Quantum Max Cut on a triangular orthobicupola, with weights

On 12 qubits, hᵢⱼ = (1 − SWAPᵢⱼ)/2 projects on a singlet. Bound the top eigenvalue λ of Σ w hᵢⱼ over the 24 edges:
w = 3 on 1–2, 1–7, 1–10, 3–4, 3–8, 3–11, 5–6, 5–9, 5–12, 7–8, 7–9, 8–9, 10–11, 10–12, 11–12
w = 2 on 1–6, 2–3, 4–5
w = 1 on 2–7, 2–10, 4–8, 4–11, 6–9, 6–12

Bounds are rounded outwards (lower ones down, upper ones up). Percentages come from the printed bounds, and the share of λ that the matching achieves is rounded down.

Any state's score bounds λ from below. A maximum cut, {1,2,4,8,9,11,12} | {3,5,6,7,10}, misses 1–2, 4–8, 4–11, 5–6, 8–9, 11–12, and scores 43/2 as a product state. Singlets on the matching 1–10, 2–7, 3–4, 5–6, 8–9, 11–12 leave 1/4 on the other edges, and score 16 + 41/4 = 26.25.

From above, a star of d edges has Σh ≤ (d+1)/2, so the positive parts of 2⟨h⟩ − 1 form a fractional matching. Its dual, yᵢ + yⱼ ≥ w with y = 3 on {1,5}, 2 on {3}, 3/2 on {7…12} and 1 on {4} (0 elsewhere), gives λ ≤ (57 + 18)/2 = 37.5.

Squares of Hermitian operators are nonnegative, and expand by h² = h and {hᵢⱼ, hᵢₖ} = (hᵢⱼ + hᵢₖ − hⱼₖ)/2. Images are under the 6 symmetries generated by (1 3 5)(2 4 6)(7 8 9)(10 11 12) and (7 10)(8 11)(9 12).
  (4 − 2(h₁,₂ + h₁,₇ + h₁,₁₀) − h₁,₆)² = 16 − 7(h₁,₂ + h₁,₇ + h₁,₁₀) − 4h₁,₆ − (h₂,₆ + h₆,₇ + h₆,₁₀) − 2(h₂,₇ + h₂,₁₀ + h₇,₁₀), weight 4, 3 images
  (8 − 3(h₁,₂ + h₁,₆) − 4(h₁,₇ + h₁,₁₀))² = 64 − 22.5(h₁,₂ + h₁,₆) − 28(h₁,₇ + h₁,₁₀) − 4.5h₂,₆ − 6(h₂,₇ + h₂,₁₀ + h₆,₇ + h₆,₁₀) − 8h₇,₁₀, weight 8, 3 images
  (3 − 2(h₁,₂ + h₁,₇ + h₂,₇))² = 9 − 6(h₁,₂ + h₁,₇ + h₂,₇), weight 7, 6 images
  (3 − 2(h₇,₈ + h₇,₉ + h₈,₉))² = 9 − 6(h₇,₈ + h₇,₉ + h₈,₉), weight 49, 2 images
The weighted sum is ≥ 0, with constant 3×4×16 + 3×8×64 + 6×7×9 + 2×49×9 = 2988. Dropping non-edges, each coefficient of −h should reach 98w:
  1–2, 3–4, 5–6: 4×7 + 8×22.5 + 2×7×6 = 292, short by 2 each
  1–6, 2–3, 4–5: 4×4 + 8×22.5 = 196
  1–7, 1–10, 3–8, 3–11, 5–9, 5–12: 4×7 + 8×28 + 7×6 = 294
  2–7, 2–10, 4–8, 4–11, 6–9, 6–12: 4×2 + 8×6 + 7×6 = 98
  7–8, 7–9, 8–9, 10–11, 10–12, 11–12: 49×6 = 294
Since h ≤ 1, λ ≤ (2988 + 6)/98 < 30.5511.

Diagonalization certifies 28.3929 ≤ λ ≤ 28.3930. Measured from the lower end, the stars are 32% off and these squares 7.6%. At level k of a hierarchy, a semidefinite program finds the best sum of squares of degree-k polynomials in Paulis or swaps:
  Pauli level 1 (14 moments): λ ≤ 39.6644, 40% off
  swap level 1 (278 moments, 0.1 s): λ ≤ 29.7224, 4.7% off
  Pauli level 2 (278 moments, 0.4 s): λ ≤ 29.3470, 3.4% off
  swap level 1 plus products of two edges (1862 moments, 12 s): λ ≤ 28.5229, 0.46% off

Uncertified ⟨h⟩ at swap level 1 (in brackets, one of several top eigenstates, symmetrized), for one edge of each symmetry class: 0.47 (0.52) on 1–2, 0.57 (0.54) on 1–6, 0.61 (0.58) on 1–7, 0.36 (0.23) on 2–7, 0.50 (0.48) on 7–8. The relaxation puts 17.502 on the 55 pairs within {1…5,7…12}, where a total spin ≥ 1/2 allows (11 − 1)(11 + 3)/8 = 17.5. That constraint with its symmetry images gains almost nothing.

Total spin 6 scores 0. For each lower total spin S, the top eigenvalue, and its bound from swap level 1 with ⟨hS²⟩ = S(S+1)⟨h⟩ imposed:
  S = 5, irrep [11,1], dimension 12 − 1 = 11: x/2 ≈ 8.248, where x³ − 31x² + 284x − 738 = 0; bound 8.898
  S = 4, irrep [10,2], dimension 66 − 12 = 54: 15.958; bound 17.278
  S = 3, irrep [9,3], dimension 220 − 66 = 154: 23.100; bound 23.773
  S = 2, irrep [8,4], dimension 495 − 220 = 275: 26.990; bound 27.964
  S = 1, irrep [7,5], dimension 792 − 495 = 297: 28.393; bound 29.667
  S = 0, irrep [6,6], dimension 924 − 792 = 132: 28.247; bound 29.490
Only S = 0 and 1 have bounds reaching λ.

By the printed squares alone, the matching achieves 26.25/30.5511 ≥ 85.9% of λ.